Temple and Schur bounds for Fe₃ as a sulfide-bridged linear trimer

Sites 1, 3 are Fe³⁺ (s = 5/2); site 2 is Fe²⁺ (s = 2). H = Σ J Sᵢ·Sⱼ over 3 bonds (model values, cm⁻¹):
J = 220 on 1–3
J = 200 on 2–3
J = 130 on 1–2
Bound E(S), the lowest energy of total spin S, and find the ground state's spin.

Bounds are rounded outwards (lower ones down, upper ones up), and the squared elements w and the terms of Schur's sum are rounded up. Errors and differences come from the printed numbers.

With S(…) summing spins, H is H₀ = 130 S₁·S₂ + 220 S(1,2)·S₃ plus V = −20 S₂·S₃. If S(1,2) has spin a, H₀ has Kambe's levels ε = −45 a(a+1) + 110 S(S+1) − 1921.25. Also −20 S₂·S₃ ≥ −20×2×(5/2) = −100.

By Weyl, a sector's nth level is at least its nth ε − 100; ρ is this bound for n = 2. Its first Kambe state has ⟨H⟩ = η ≥ E, where each bond of V adds J × projection factors × the dot product of the groups it joins. V's squared elements w to other states follow from 6j symbols, and only nonzero ones are listed. Temple gives E ≥ η − Σw/(ρ − η) if η < ρ. The Schur complement gives E ≥ L if L < ρ and Σ w/(ε − 100 − L) ≤ η − L.

S = 1, 3 multiplets: a = 7/2 at ε = −2410, 5/2 at −2095, 3/2 at −1870.
  η = −2410 − 20×(26/63)×(−45/4) = −16220/7, between −2317.143 and −2317.142, and ρ = −2195.
  To a = 5/2 at −2095: w = 20²×90/49 < 734.7
  Temple: E ≥ −2317.143 − 734.7/122.142 ≥ −2323.16.
  Schur: L = −2322.89 works, as 734.7/127.89 ≤ 5.745 ≤ 5.747.

S = 0, 1 multiplet: a = 5/2 at ε = −2315.
  η = −2315 − 20×(12/35)×(−35/4) = −2255, which is E.

S = 2, 5 multiplets: a = 9/2 at ε = −2375, 7/2 at −1970, 5/2 at −1655, 3/2 at −1430, …
  η = −2375 − 20×(4/9)×(−55/4) = −20275/9, between −2252.778 and −2252.777, and ρ = −2070.
  To a = 7/2 at −1970: w = 20²×125/81 < 617.3
  Temple: E ≥ −2252.778 − 617.3/182.777 ≥ −2256.16.
  Schur: L = −2256.1 works, as 617.3/186.1 ≤ 3.318 ≤ 3.322.

Diagonalization certifies −2319.8139 ≤ E(1) ≤ −2319.8138. Errors from that upper end, relative to η − E ≈ −2317.142 + 2319.8138 = 2.6718, with Schur and Ritz keeping the lowest Kambe states exactly:
  Weyl: ≥ −2510 (7118%)
  Temple: ≥ −2323.16 (125%)
  1 state: ≥ −2322.89 (115%), ≤ −2317.142 (100%)
  2 states: ≥ −2319.8231 (0.35%), ≤ −2319.786 (1.0%)
Second-order perturbation theory, −2317.142 − 734.7/315 ≈ −2319.47, is too high by 13% of η − E.

For other spins Weyl gives E(3) ≥ −1815 from a = 9/2, E(4) ≥ −935 from a = 9/2, E(5) ≥ 165 from a = 9/2, and no less for the rest. So S = 1 is lowest, by between −2256.1 + 2319.8138 = 63.7138 and −2255 + 2319.8139 = 64.8139 cm⁻¹.